Four pairs in 12 levels of a triaxial oscillator, with constant pairing

A grain has 12 twofold levels at ε₁, …, ε₁₂ = 0, 1.6, 1.6, 3.1, 3.9, 5.5, 6.3, 7.1, 7.9, 9.4, 9.4, 11. With b_i† creating a pair in level i and n_i = b_i†b_i = 0 or 1, H = Σ 2ε_i n_i − Σ G_ij b_i†b_j, where G_ij = 0.8 for all i and j. Bound the lowest energy E of 8 electrons that are all paired (495 states).

After allowing for any numerical error, bounds are rounded outwards (lower ones down, upper ones up). Gaps come from the printed numbers.

The best single filling of four levels gives E ≤ 12.6 − 3.2 = 9.4. Second-order perturbation theory lowers that by 0.8²/1.6 + 0.8²/4.6 + 0.8²/4.6 + 0.8²/4.8 + … (32 terms) ≈ 2.325, to 7.075, which the bounds below show to be over E. ⟨H⟩ is linear in the positive matrix P_ij = ⟨b_i†b_j⟩ of trace 4, and a single pair's energies are ≥ −2.94, 1.38, 3.19, 5.37, …, so E ≥ 4·(−2.94) = −11.76. Yang's cap of 4·9/12 = 3 on P's eigenvalues gives E ≥ 3·(−2.94) + 1·1.38 ≥ −7.44.

Projected BCS gives E ≤ 3.050 and diagonalization gives E ≤ 2.991, a gain of 6.409 on the single filling, and gaps are shares of that. Minimizing ⟨H⟩ under more and more conditions that every state obeys (⪰ 0 marks a Gram matrix) gives lower bounds:
(1) P ⪰ 0, ⟨n_i⟩ ≤ 1 and Σ⟨n_i⟩ = 4 (78 moments, 30 ms): E ≥ −10.052, gap 204%. This optimum has |P(1,2)| = 0.96, above √((1 − ⟨n₁⟩)(1 − ⟨n₂⟩)) = √((1 − 1.00)(1 − 0.92)), which (2) forbids.
(2) Holes, ⟨b_i b_j†⟩ ⪰ 0 (78 moments, 30 ms): E ≥ −3.833, gap 106%.
(3) Positive density matrices for all 66 sets of two levels (144 moments, 0.2 s): E ≥ −3.833, no gain to these digits.
(4) ⟨n_i n_j⟩ ⪰ 0 and Σ_j ⟨n_i n_j⟩ = 4⟨n_i⟩ (144 moments, 0.2 s): E ≥ 2.744, gap 3.9%.
(5) The 24 matrices ⟨m b_i†b_j + (1 − m) b_j b_i†⟩ ⪰ 0, with m = n_k or 1 − n_k and i, j ≠ k (144 moments, 0.3 s): E ≥ 2.744, no gain to these digits.
(6) Both halves of (5) separately, with Σ_(k≠i,j) ⟨n_k b_i†b_j⟩ = 3 P_ij for i ≠ j (804 moments, 0.8 s): E ≥ 2.763, gap 3.6%.
At (5), dropping (2) gives 2.736, (3) gives −2.731 and (4) gives 0.479.

Some of the moments at some of these optima (uncertified), beside the trial states':
optimum | (1) | (2) | (4) | projected BCS | diagonalization
⟨n₁⟩ | 1.00 | 0.50 | 0.86 | 0.85 | 0.86
⟨n₂⟩ | 0.92 | 0.50 | 0.76 | 0.75 | 0.75
⟨n₃⟩ | 0.92 | 0.50 | 0.76 | 0.75 | 0.75
⟨n₄⟩ | 0.36 | 0.50 | 0.54 | 0.54 | 0.55
⟨n₅⟩ | 0.25 | 0.50 | 0.37 | 0.39 | 0.39
⟨n₆⟩ | 0.14 | 0.46 | 0.19 | 0.20 | 0.20
⟨n₇⟩ | 0.11 | 0.32 | 0.15 | 0.15 | 0.15
⟨n₈⟩ | 0.09 | 0.23 | 0.11 | 0.11 | 0.11
⟨n₁₂⟩ | 0.04 | 0.08 | 0.04 | 0.04 | 0.04
P(4,1) | 0.60 | 0.50 | 0.17 | 0.20 | 0.19
P(4,3) | 0.57 | 0.50 | 0.24 | 0.25 | 0.24
P(4,5) | 0.30 | 0.50 | 0.37 | 0.30 | 0.31
P(4,6) | 0.22 | 0.48 | 0.24 | 0.24 | 0.24
P(4,12) | 0.12 | 0.20 | 0.11 | 0.12 | 0.12
P's top eigenvalue | 4.00 | 4.00 | 2.16 | 2.16 | 2.15

So E is 2.763 to 2.991, with the lower bound from step (6), whose own certificate isn't printed. Other sectors are bounded by separate runs of step (6) and of the trial states. With levels 4 and 5 blocked by single electrons (energy 3.1 + 3.9) and three pairs in the rest, the total is 8.951 to 9.004. Breaking that pair changes the energy by 5.960 to 6.241, against 0.8 without interaction. With levels 3 and 5 blocked by single electrons (energy 1.6 + 3.9) and three pairs in the rest, the total is 9.917 to 10.005. Breaking that pair changes the energy by 6.926 to 7.242, against 2.3 without interaction.